A ferromagnet with one antiferromagnetic bond on a graph of seven sites and eleven bonds

For spins ½, Dᵢⱼ = 1/4 − Sᵢ·Sⱼ projects a pair on its singlet. Up to which K is the polarized state, of energy 0, a ground state?
  (a) H = 2D₁₂ + 2D₁₃ + 4D₂₄ + 3D₂₅ + 2D₂₆ + 3D₃₅ + 2D₃₆ + 4D₃₇ + 4D₄₆ + 4D₆₇ − K·D₅₆
  (b) H = D₁₂ + D₁₃ + D₂₄ + D₂₅ + D₂₆ + D₃₅ + D₃₆ + D₃₇ + D₄₆ + D₅₆ − K·D₆₇
  (c) H = 3D₁₂ + 3D₁₃ + D₂₄ + D₂₅ + D₃₅ + D₃₆ + D₃₇ + 3D₄₆ + D₅₆ + 3D₆₇ − K·D₂₆
  (d) H = D₁₃ + D₂₄ + D₂₅ + D₂₆ + D₃₅ + D₃₆ + D₃₇ + D₄₆ + D₅₆ + D₆₇ − K·D₁₂

Bounds are rounded outwards (lower ones down, upper ones up).

(a) By the octopus inequality of Caputo, Liggett and Richthammer, a star of positive couplings obeys Σᵢ JᵢDₖᵢ ≥ Σ JᵢJⱼDᵢⱼ/ΣJ, summed over the pairs of its ends, just as a star of conductances equals a mesh. Remove sites 1, 4, 7, 2 and 3 in turn:
  2D₁₂ + 2D₁₃ ≥ D₂₃
  4D₂₄ + 4D₄₆ ≥ 2D₂₆, making 4D₂₆
  4D₃₇ + 4D₆₇ ≥ 2D₃₆, making 4D₃₆
  D₂₃ + 3D₂₅ + 4D₂₆ ≥ (3/8)D₃₅ + (1/2)D₃₆ + (3/2)D₅₆, making (27/8)D₃₅ and (9/2)D₃₆
  (27/8)D₃₅ + (9/2)D₃₆ ≥ (27/14)D₅₆, making (24/7)D₅₆
So H ≥ (24/7 − K)D₅₆, whatever the number of flipped spins.

One flipped spin with amplitudes cᵢ has 2⟨ψ|Dᵢⱼ|ψ⟩ = (cᵢ − cⱼ)². Take the network's voltages, in reverse order: c₅ = 14, c₆ = 0,
  c₃ = (3c₅ + 4c₆)/7 = 6
  c₂ = (3c₅ + 4c₆ + c₃)/8 = 6
  c₇ = (c₃ + c₆)/2 = 3
  c₄ = (c₂ + c₆)/2 = 3
  c₁ = (c₂ + c₃)/2 = 6
Then 2⟨ψ|H|ψ⟩ = 4·3² + 3·8² + 2·6² + 3·8² + 2·6² + 4·3² + 4·3² + 4·3² − 14²K = 672 − 196K. The threshold is exactly K = 24/7 ≈ 3.4286.

Subtracting the mean of c leaves this unchanged, and makes the squared norm 322 − 38²/7 = 810/7. At K = 4, then, the ground-state energy is at least 24/7 − 4 = −4/7 ≥ −0.5715 and at most (672 − 784)/(2·(810/7)) = −196/405 ≤ −0.4839. Numerically (uncertified) it is −0.490.

(b) Remove sites 1, 4, 2, 5 and 3 in turn:
  D₁₂ + D₁₃ ≥ (1/2)D₂₃
  D₂₄ + D₄₆ ≥ (1/2)D₂₆, making (3/2)D₂₆
  (1/2)D₂₃ + D₂₅ + (3/2)D₂₆ ≥ (1/6)D₃₅ + (1/4)D₃₆ + (1/2)D₅₆, making (7/6)D₃₅, (5/4)D₃₆ and (3/2)D₅₆
  (7/6)D₃₅ + (3/2)D₅₆ ≥ (21/32)D₃₆, making (61/32)D₃₆
  (61/32)D₃₆ + D₃₇ ≥ (61/93)D₆₇
So H ≥ (61/93 − K)D₆₇.

The voltages are c₆ = 93, c₇ = 0,
  c₃ = (61c₆ + 32c₇)/93 = 61
  c₅ = (7c₃ + 9c₆)/16 = 79
  c₂ = (2c₅ + 3c₆ + c₃)/6 = 83
  c₄ = (c₂ + c₆)/2 = 88
  c₁ = (c₂ + c₃)/2 = 72
Then 2⟨ψ|H|ψ⟩ = 11² + 11² + 5² + 4² + 10² + 18² + 32² + 61² + 5² + 14² − 93²K = 5673 − 8649K. The threshold is exactly K = 61/93 ≈ 0.6559.

The squared norm becomes 38428 − 476²/7 = 6060. At K = 1, then, the ground-state energy is at least 61/93 − 1 = −32/93 ≥ −0.3441 and at most (5673 − 8649)/(2·6060) = −124/505 ≤ −0.2455. Numerically it is −0.257.

(c) Remove sites 1, 4, 7, 3 and 5 in turn:
  3D₁₂ + 3D₁₃ ≥ (3/2)D₂₃
  D₂₄ + 3D₄₆ ≥ (3/4)D₂₆
  D₃₇ + 3D₆₇ ≥ (3/4)D₃₆, making (7/4)D₃₆
  (3/2)D₂₃ + D₃₅ + (7/4)D₃₆ ≥ (6/17)D₂₅ + (21/34)D₂₆ + (7/17)D₅₆, making (23/17)D₂₅, (93/68)D₂₆ and (24/17)D₅₆
  (23/17)D₂₅ + (24/17)D₅₆ ≥ (552/799)D₂₆, making (387/188)D₂₆
So H ≥ (387/188 − K)D₂₆.

The voltages are c₂ = 188, c₆ = 0,
  c₅ = (23c₂ + 24c₆)/47 = 92
  c₃ = (4c₅ + 7c₆ + 6c₂)/17 = 88
  c₇ = (c₃ + 3c₆)/4 = 22
  c₄ = (c₂ + 3c₆)/4 = 47
  c₁ = (c₂ + c₃)/2 = 138
Then 2⟨ψ|H|ψ⟩ = 3·50² + 3·50² + 141² + 96² + 4² + 88² + 66² + 3·47² + 92² + 3·22² − 188²K = 72756 − 35344K. The threshold is exactly K = 387/188 ≈ 2.0585.

The squared norm becomes 73289 − 575²/7 = 182398/7. At K = 3, then, the ground-state energy is at least 387/188 − 3 = −177/188 ≥ −0.9415 and at most (72756 − 106032)/(2·(182398/7)) ≤ −0.6385. Numerically it is −0.690.

(d) Remove sites 4, 7, 3, 5 and 6 in turn:
  D₂₄ + D₄₆ ≥ (1/2)D₂₆, making (3/2)D₂₆
  D₃₇ + D₆₇ ≥ (1/2)D₃₆, making (3/2)D₃₆
  D₁₃ + D₃₅ + (3/2)D₃₆ ≥ (2/7)D₁₅ + (3/7)D₁₆ + (3/7)D₅₆, making (10/7)D₅₆
  (2/7)D₁₅ + D₂₅ + (10/7)D₅₆ ≥ (2/19)D₁₂ + (20/133)D₁₆ + (10/19)D₂₆, making (11/19)D₁₆ and (77/38)D₂₆
  (11/19)D₁₆ + (77/38)D₂₆ ≥ (77/171)D₁₂, making (5/9)D₁₂
So H ≥ (5/9 − K)D₁₂.

The voltages are c₁ = 9, c₂ = 0,
  c₆ = (7c₂ + 2c₁)/9 = 2
  c₅ = (7c₂ + 10c₆ + 2c₁)/19 = 2
  c₃ = (2c₁ + 2c₅ + 3c₆)/7 = 4
  c₇ = (c₃ + c₆)/2 = 3
  c₄ = (c₂ + c₆)/2 = 1
Then 2⟨ψ|H|ψ⟩ = 5² + 1² + 2² + 2² + 2² + 2² + 1² + 1² + 1² − 9²K = 45 − 81K. The threshold is exactly K = 5/9 ≈ 0.5556.

The squared norm becomes 115 − 21²/7 = 52. At K = 1, then, the ground-state energy is at least 5/9 − 1 = −4/9 ≥ −0.4445 and at most (45 − 81)/(2·52) = −9/26 ≤ −0.3461. Numerically it is −0.362.